Checking a proposed bound for the transverse-field Ising model on a square

Each site has a spin ½ with Pauli matrices X, Y, Z, and a string is a product of these. A bound on the lowest eigenvalue E₀ is claimed by adding the numbered lines. Is the proof sound, and is the claim true?
  (a) H = −3Z₁Z₂ − Z₁Z₄ − 2Z₂Z₃ − Z₃Z₄ − 4X₁ − X₂ − X₃ − 4X₄
    (1) −3Z₁Z₂ ≥ −3
    (2) −X₂ − 2Z₂Z₃ ≥ −√5, as these anticommute
    (3) −X₃ − Z₃Z₄ ≥ −√2, as these anticommute
    (4) −4X₁ − 4X₄ − Z₁Z₄ ≥ −√33, as these anticommute
    Claim: E₀ ≥ −3 − √2 − √5 − √33
  (b) H = −4Z₁Z₂ − 4Z₁Z₄ − 3Z₂Z₃ − 3Z₃Z₄ − X₁ − X₂ − 2X₃ − X₄
    (1) −X₁ − 4Z₁Z₂ − 4Z₁Z₄ ≥ −√33, as these anticommute
    (2) −X₂ − 3Z₂Z₃ ≥ −√10, as these anticommute
    (3) −2X₃ − 3Z₃Z₄ ≥ −√13, as these anticommute
    (4) −X₄ ≥ −1
    Claim: E₀ ≥ −1 − √10 − √13 − √33

Proved bounds are rounded outwards (lower ones down, upper ones up). Percentages come from the rounded numbers as printed.

(a) Line by line:
(1) (−3Z₁Z₂)² = 9, so the minimum is −3.
(2) (−X₂ − 2Z₂Z₃)² = 5, so the minimum is −√5.
(3) (−X₃ − Z₃Z₄)² = 2, so the minimum is −√2.
(4) X₁ and X₄ commute, and leave the cross term 2(−4X₁)(−4X₄) = 32X₁X₄. The square is 33 + 32X₁X₄, so the minimum is −√65, not −√33.
The left sides add up to H. With line (4) corrected, the argument proves only E₀ ≥ −3 − √5 − √2 − √65 = −3 − √2 − √5 − √65 ≥ −14.7126, against the claimed −3 − √2 − √5 − √33 ≈ −12.3948.

For an upper bound, start from the state with X₁ = X₂ = X₃ = X₄ = 1. With c = cos θ and s = sin θ, U = exp(iθG/2) has U†PU = cP + i·sPG if P anticommutes with G. Apply U in turn for
  G = Z₂Y₃, c₁ = 21/29, s₁ = 20/29
  G = Y₁Z₂, c₂ = 4/5, s₂ = 3/5
  G = Z₃Y₄, c₃ = 24/25, s₃ = 7/25
Only products of the fixed strings have nonzero means in the starting state, so ⟨Z₁Z₂⟩ = s₂ = 3/5, ⟨Z₁Z₄⟩ = s₁s₂s₃ = 84/725, ⟨Z₂Z₃⟩ = s₁ = 20/29, ⟨Z₃Z₄⟩ = s₃ = 7/25, ⟨X₁⟩ = c₂ = 4/5, ⟨X₂⟩ = c₁c₂ = 84/145, ⟨X₃⟩ = c₁c₃ = 504/725, ⟨X₄⟩ = c₃ = 24/25. This gives ⟨H⟩ = −3·(3/5) − 84/725 − 2·(20/29) − 7/25 − 4·(4/5) − 84/145 − 504/725 − 4·(24/25) = −1724/145 ≤ −11.8896. That does not contradict the claim.

On any set of mutually anticommuting strings P, Σ⟨P⟩² ≤ 1, because the operator Σ⟨P⟩P has the mean Σ⟨P⟩² and squares to that same number. These inequalities can be added with weights. The weighted sets
  7 × {Z₁Z₂, X₁}
  2 × {Z₂Z₃, X₂}
  2 × {Z₂Z₃, X₃}
  3 × {Z₁Z₄, X₄}
  3 × {Z₃Z₄, X₄}
add up to 7⟨Z₁Z₂⟩² + 3⟨Z₁Z₄⟩² + 4⟨Z₂Z₃⟩² + 3⟨Z₃Z₄⟩² + 7⟨X₁⟩² + 2⟨X₂⟩² + 2⟨X₃⟩² + 6⟨X₄⟩² ≤ 17. By Cauchy–Schwarz, with each squared coupling divided by its coefficient in that sum,
  ⟨H⟩² ≤ 17·(9/7 + 1/3 + 4/4 + 1/3 + 16/7 + 1/2 + 1/2 + 16/6) = 3179/21,
so E₀ ≥ −12.3037. The claim is true, though its proof was not sound.

Hence −12.3037 ≤ E₀ ≤ −11.8896, a gap of 3.5% of the trial energy's depth below the spectrum's mean (at 0). Numerically (uncertified) E₀ ≈ −12.0037, so the lower bound has 72% of the slack.

(b) Line by line:
(1) Z₁Z₂ and Z₁Z₄ commute, and leave the cross term 2(−4Z₁Z₂)(−4Z₁Z₄) = 32Z₂Z₄. The square is 33 + 32Z₂Z₄, so the minimum is −√65, not −√33.
(2) (−X₂ − 3Z₂Z₃)² = 10, so the minimum is −√10.
(3) (−2X₃ − 3Z₃Z₄)² = 13, so the minimum is −√13.
(4) (−X₄)² = 1, so the minimum is −1.
The left sides add up to H. With line (1) corrected, the argument proves only E₀ ≥ −√65 − √10 − √13 − 1 = −1 − √10 − √13 − √65 ≥ −15.8301, against the claimed −1 − √10 − √13 − √33 ≈ −13.5124.

For an upper bound, take these blocks side by side (unnormalized, with Z = 1 on ↑):
  |↑↑⟩ on sites 1 and 2, with ⟨X₁⟩ = ⟨X₂⟩ = 0, ⟨Z₁⟩ = ⟨Z₂⟩ = ⟨Z₁Z₂⟩ = 1
  6|↑↑⟩ + |↓↑⟩ on sites 3 and 4, with ⟨X₃⟩ = 12/37, ⟨Z₃⟩ = ⟨Z₃Z₄⟩ = 35/37, ⟨X₄⟩ = 0, ⟨Z₄⟩ = 1
A term's mean is the product of its parts' means in the blocks. This gives ⟨H⟩ = −4 − 4 − 3·(35/37) − 3·(35/37) − 2·(12/37) = −530/37 ≤ −14.3243. That is below the claimed bound, so the claim is false.

Hence −15.8301 ≤ E₀ ≤ −14.3243, a gap of 11% of the trial energy's depth below the spectrum's mean (at 0). Numerically E₀ ≈ −14.5502, so the lower bound has 85% of the slack.